Exactly solvable pieces for the spin-1 Heisenberg model on a bond-depleted body-centred cubic lattice, J = (1, 1/2, 1)

Spins 1 sit on an infinite body-centred cubic lattice with 1/8 of its bonds removed. Its 3D cell has four sites (A, B1, B2, C), and B2(0,0,−1) is B2 shifted by (0,0,−1) cells. Each cell's 14 bonds form three symmetry classes:
class 1, J₁ = 1: A–B1, A–B2(0,0,−1) (making three-site paths)
class 2, J₂ = 1/2: B1–C, B1–C(−1,0,0), B1–C(0,1,0), B2–C, B2–C(−1,0,0), B2–C(−1,−1,0) (making sheets)
class 3, J₃ = 1: A–B1(0,0,−1), A–B1(0,−1,−1), A–B1(−1,−1,−1), A–B2, A–B2(0,1,0), A–B2(1,1,0) (making sheets)
H = Σ J Sᵢ·Sⱼ counts each bond once, with ħ = 1. Bound the ground-state energy per site, e.

Decimal bounds are rounded outwards (lower ones down, upper ones up). Gaps and percentages come from the printed numbers.

Let cₖ be the mean of ⟨S·S⟩ over class k. The classes have 1/2, 3/2 and 3/2 bonds per site, so e = (1/2)c₁ + (3/4)c₂ + (3/2)c₃. An operator inequality on a small piece, averaged over its symmetry copies, constrains c₁, c₂ and c₃ in any state. Minimizing e under such constraints gives a lower bound. A piece's sites are numbered as listed, and a sum of spins shares its letter with its quantum number.

Single bonds allow −2 ≤ c₁, c₂, c₃ ≤ 1, so e ≥ −11/2, with the optimum c = (−2, −2, −2).

Stars.
(a) On the seven-arm star {B1, A, C, A(0,0,1), C(−1,0,0), C(0,1,0), A(0,1,1), A(1,1,1)}, K = S₂+…+S₈ and T = S₁+K give S₁·K = (1/2)T(T+1) − (1/2)K(K+1) − 1, with minimum −8 at (K, T) = (7, 6) (next −7 at (6, 5), then −6 at (5, 4)). Its bonds 1–2 (class 1), 1–3, 1–5, 1–6 (class 2) and 1–4, 1–7, 1–8 (class 3) give c₁ + 3c₂ + 3c₃ ≥ −8, which the last optimum's −14 violates.
(b) On the eight-arm star {A, B1, B2, B1(0,0,−1), B2(0,1,0), B2(0,0,−1), B1(0,−1,−1), B2(1,1,0), B1(−1,−1,−1)}, K = S₂+…+S₉ and T = S₁+K give S₁·K = (1/2)T(T+1) − (1/2)K(K+1) − 1, with minimum −9 at (K, T) = (8, 7) (next −8 at (7, 6), then −7 at (6, 5)). Its bonds 1–2, 1–6 (class 1) and 1–3, 1–4, 1–5, 1–7, 1–8, 1–9 (class 3) give 2c₁ + 6c₃ ≥ −9, which the last optimum's −16 violates.
By (a) and (b), e = (1/4)(c₁ + 3c₂ + 3c₃) + (1/8)(2c₁ + 6c₃) ≥ −2 − 9/8 = −25/8, now at c = (−1, −7/6, −7/6).

Complete multipartite pieces.
(c) On the square {A, A(1,0,0), B1(0,−1,−1), B2(1,1,0)} (opposite corners first), K = S₁+S₂, L = S₃+S₄ and T = K+L give K·L = (1/2)T(T+1) − (1/2)L(L+1) − (1/2)K(K+1), with minimum −6 at (K, L, T) = (2, 2, 0) (next −5 at (2, 2, 1)). Its four bonds of class 3 give 4c₃ ≥ −6, which the last optimum's −14/3 satisfies.
They gain nothing, as c = (−1, −7/6, −7/6) still satisfies all 8 inequalities kept for these pieces. The others aren't listed here.

Trial states give upper bounds.
Put B1 and B2 down and A and C up in every cell. Then 2 of 2, 6 of 6 and 6 of 6 bonds are antiparallel, so c = (−1, −1, −1) and e ≤ −11/4 = −2.75.
On each antiparallel bond, with i up and j down, now apply exp(−2iθ SˣᵢSʸⱼ), and write s = sin θ, u = cos θ. These gates commute, and a partner of spin S shortens a site's mean spin by u^(2S). Summing 2S over a site's partners gives m = 16 (A), 14 (B1, B2) and 12 (C). With g = uᵐ⁻¹, a gated bond's ⟨S·S⟩ is multiplied by gᵢgⱼ + s(gᵢ + gⱼ):
  c₁ = −u²⁸ − su¹³ − su¹⁵
  c₂ = −u²⁴ − su¹¹ − su¹³
  c₃ = −u²⁸ − su¹³ − su¹⁵
At s = 0.07, c ≈ (−1.0688, −1.0787, −1.0688) and e ≤ −2.9466.

Each row keeps the pieces above it, except in the last column. Gaps run from the exact fractions above to the −2.9466 of the gated state, relative to its magnitude.
pieces added | inequalities kept for these pieces (the strongest for each left side) | e ≥ | gap | e ≥ from these and single bonds
single bonds | 6 | −5.5000 | 87% | −5.5000
stars | 19 | −3.1250 | 6.1% | −3.1250
complete multipartite pieces | 8 | −3.1250 | 6.1% | −3.7500
The last column also rests on:
  2c₁ + 2c₂ + 2c₃ ≥ −8, from equal weights on the complete bipartite graph of 2 + 3 sites {B1, B2, A, C, A(0,0,1)}
  2c₁ + 4c₂ + 2c₃ ≥ −10, from equal weights on the complete bipartite graph of 2 + 4 sites {B1, B2, A, C, A(0,0,1), C(−1,0,0)}
  for complete multipartite pieces, e = (1/4)(4c₃) + (1/8)(2c₁ + 2c₂ + 2c₃) + (1/8)(2c₁ + 4c₂ + 2c₃) ≥ −3/2 − 1 − 5/4 = −15/4
Of the inequalities kept in all rows together, 22 aren't printed above, as no bound in the table needs them.

So −3.1250 ≤ e ≤ −2.9466. The gated state leaves slack 0.4887 in (a) and 0.4496 in (b). Multiplied by 1/4 and 1/8, that is 68% and 32% of the gap of 0.1784. With e ≤ −2.9466, single bonds and the lettered inequalities force c₁ ≤ 0.714; −1.405 ≤ c₂ ≤ −0.928; −1.500 ≤ c₃ ≤ −0.595.

Varying J₃ alone also uses:
  2c₁ ≥ −3, from equal weights on the two-arm star {A, B1, B2(0,0,−1)}
  c₁ + 3c₂ ≥ −5, from equal weights on the four-arm star {B1, A, C, C(−1,0,0), C(0,1,0)}
  6c₃ ≥ −7, from equal weights on the six-arm star {A, B2, B1(0,0,−1), B2(0,1,0), B1(0,−1,−1), B2(1,1,0), B1(−1,−1,−1)}
The bound is then a broken line:
J₃ | optimal c | e ≥
0 to 1 | (−3/2, −7/6, −1) | −13/8 − (3/2)J₃
1 to 2 | (−1, −7/6, −7/6) | −11/8 − (7/4)J₃